16 s and d bosons between the U(5) and SU(3) limits: the lowest L = 8 level

In the interacting boson model of a nucleus, 16 bosons occupy one s and five d states. With n_d the number of d bosons, d̃_m = (−1)^m d_(−m) and T_k = [d† × d̃] coupled to rank k,
H = 30 n_d − Q·Q + 2 T₄·T₄, Q = d†s + s†d̃ − (√7/2) T₂,
in units of the quadrupole strength. Bound E, the lowest energy with angular momentum L = 8.

Bounds are rounded outwards (lower ones down, upper ones up), and gaps come from the printed numbers. In the pair matrices, diagonal elements are rounded down, and the others away from zero.

Q is a generator of SU(3), and Q·Q = C/2 − 3L(L + 1)/8, with the Casimir C = λ² + μ² + λμ + 3λ + 3μ. Also T₄·T₄ = 18n_d(n_d + 5)/35 − [3τ(τ + 3) + L(L + 1)]/14, with τ the d bosons' seniority. So at L = 8, H = f − 0.5 C, with f = (246/7) n_d + (36/35) n_d² − (3/7) τ(τ + 3) + 117/7, and E is at least the sum of the parts' minima. This L allows τ = 4, 5, 6, 7, 8, … with n_d = τ, τ + 2, …, and f is least at n_d = 4, τ = 4. With C ≤ 32·35 (at λ = 32, μ = 0), E ≥ 5661/35 − 560 ≥ −398.26.

H is also a sum over 120 pairs, once one-body terms are shared among 15 partners. On the pair states (s², d²) of spin 0, (sd, d²) of spin 2 and d² of spin 4, the pair Hamiltonian, rounded so that its lowest eigenvalues can only fall, is [−0.6667, −4.4722; −4.4722, 7.8133], [−0.2767, 3.7417; 3.7417, 6.9204] and 3.1704, with lowest eigenvalues ≥ −2.5894, −1.8695 and 3.1704. So E ≥ 120·(−2.5894) ≥ −310.73. Fixing ⟨L·L⟩ = 72 gives −186.88. That optimum is no state, since its unrounded moments give ⟨|d†s − s†d̃|²⟩ ≈ −169 and ⟨T₃·T₃⟩ ≈ −12.

Squares of one-body operators can't be negative, so they can be subtracted from H first, as can any multiple of L·L − 72, which vanishes in this sector. The best choice, rounded, is O₁†·O₁ + 0.565 (L·L − 72), with O₁ = −0.18 d†s + 0.28 s†d̃ + 0.08 (√7/2) T₂. The pair matrices become [−0.3493, −4.2468; −4.2468, 14.4459], [−0.2913, 3.7267; 3.7267, 10.1903] and −1.4809, with lowest eigenvalues ≥ −1.4817, −1.4813 and −1.4809. So E ≥ 120·(−1.4817) ≥ −177.81. Unrounded, the bound is −177.76. Reoptimized, it falls to −181.38 without the squares of rank 2, while any other one kind can be left out to these digits.

The lowest L = 8 states of the three symmetry limits, and diagonalization (602 states), give upper bounds. The relaxations' moments are uncertified.
source | bound on E | ⟨n_d⟩ | ⟨n_d²⟩ | ⟨Q·Q⟩ | ⟨T₄·T₄⟩
U(5) vibrator | ≤ −38.25 | 4.00 | 16.00 | 173.00 | 7.37
O(6) γ-soft rotor | ≤ −17.23 | 7.88 | 65.74 | 339.58 | 42.94
SU(3) rotor | ≤ −65.11 | 10.71 | 118.09 | 533.00 | 73.30
diagonalization | ≤ −174.05 | 6.80 | 49.20 | 437.00 | 29.42
with squares (20 ms) | ≥ −177.76 | 5.79 | 49.97 | 410.27 | 29.43
pairs and L·L (20 ms) | ≥ −186.88 | 3.30 | 52.77 | 351.12 | 32.65
So −177.76 ≤ E ≤ −174.05, with the lower bound from the unrounded squares, which aren't printed. Relative to the quadrupole energy 437.00, the gaps are 51% for the separate Casimirs, 2.9% for pairs with ⟨L·L⟩ fixed and 0.85% with squares. Those last two fix only the mean of L·L, and mixing 3/44 of the true L = 32 level into the L = 0 one meets that at the energy (3/44)·380.46 + (41/44)·(−216.88) ≈ −176.15, which no positivity condition could exclude.

Two lower bounds and the upper bound, for even L up to 8:
L | Casimirs | with squares | E ≤
0 | −560.00 | −218.38 | −216.88
2 | −524.15 | −215.01 | −213.25
4 | −485.25 | −207.12 | −204.84
6 | −443.28 | −194.71 | −191.74
8 | −398.26 | −177.76 | −174.05
E(2) − E(0) lies between 1.87 and 5.13, and the ratio [E(4) − E(0)]/[E(2) − E(0)] between 2.19 and 6.44, which excludes a harmonic vibrator's 2.